Five particles with springs and a Gaussian core in two dimensions: the lowest level of each permutation symmetry

Five particles of equal mass move in the two-dimensional continuum at zero total momentum, with H = Σpᵢ²/2m + Σv(rᵢⱼ) over 10 pairs and v(r) = r² + 2 exp(−(r/0.5)²). Units are ħ = m = 1. Functions of their positions are sorted by Young diagrams, from the symmetric [5] to the antisymmetric [1,1,1,1,1]. Bound the bottom E of the spectrum for each diagram. Which orderings follow?

Bounds and ranges are rounded outwards (lower ends down, upper ends up). Gaps come from the printed numbers.

Pairs. At zero total momentum H is the sum over pairs of ap² + v with a = 2/5 (Hall–Post), so an even pair is above that operator's lowest even level, and an odd pair above its lowest odd one. These are at least 1.744 and 2.673. On average, even pairs outnumber odd ones by the diagram's content, Σ(column − row).
Stars. H is also half the sum, over each choice of a central particle, of the others moving independently around it in ap² + v with a = 1/4 (Lévy-Leblond). They must fill its levels as if each column of the diagram were one kind of fermion. Let Fₙ be the sum of the lowest n states; labels such as 1p count the levels within a partial wave. A column of length n then contributes [(5 − n)Fₙ + nFₙ₋₁]/2. The lowest states are at or above 1.541 (1s), 2.191 (1p ×2) and 3.067 (1d ×2).
diagram | content | even, odd pairs | pairs: E ≥
[5] | 10 | 10, 0 | 17.44
[4,1] | 5 | 7.5, 2.5 | 19.76
[3,2] | 2 | 6, 4 | 21.15
[3,1,1] | 0 | 5, 5 | 22.08
[2,2,1] | −2 | 4, 6 | 23.01
[2,1,1,1] | −5 | 2.5, 7.5 | 24.40
[1,1,1,1,1] | −10 | 0, 10 | 26.73
Stars beat pairs for none of these; for [1,1,1,1,1] they give 2.5 F₄ ≥ 22.47.

Upper bounds come from one determinant for each column, a product that has exactly that symmetry because the columns fill nested sets of oscillator orbitals, the lowest being exp(−r²/2s), filled in the order x, y, xx, xy, …. With Q quanta, their internal kinetic energy is (Q + 4)/2s, and their potential energy is a sum of Talmi integrals Iₖ, the means of v in the densities r²ᵏ exp(−r²/2s). As v is convex in r², any tangent α + λr² lies below it, and that solvable problem bounds E from the same side (envelope theory). The gap to the best lower bound is relative to the trial state's kinetic energy.
diagram | Q | ⟨V⟩ | s | E ≤ | envelope: E ≥ | gap
[5] | 0 | 10I₀ | 0.417 | 17.75 | 13.81 | 6.5%
[4,1] | 1 | (15/2)I₀ + (5/2)I₁ | 0.387 | 20.10 | 16.49 | 5.3%
[3,2] | 2 | (23/4)I₀ + (7/2)I₁ + (3/4)I₂ | 0.368 | 22.59 | 19.36 | 18%
[3,1,1] | 2 | 5I₀ + 5I₁ | 0.367 | 22.38 | 19.36 | 3.7%
[2,2,1] | 3 | (7/2)I₀ + (11/2)I₁ + I₂ | 0.354 | 24.89 | 22.35 | 19%
[2,1,1,1] | 4 | (19/8)I₀ + (15/2)I₁ − (17/8)I₂ + (9/4)I₃ | 0.347 | 27.67 | 25.41 | 20%
[1,1,1,1,1] | 6 | (79/8)I₁ − (19/4)I₂ + (39/8)I₃ | 0.335 | 33.00 | 31.65 | 9.0%

What follows. The bounds order 20 of the 21 pairs of diagrams, through chains of these steps: [5] is below [4,1]; [4,1] is below [3,2] and [3,1,1]; [3,2] and [3,1,1] are below [2,2,1]; [2,2,1] is below [2,1,1,1]; [2,1,1,1] is below [1,1,1,1,1]. The step from [5] to [4,1] costs between 2.01 and 2.66.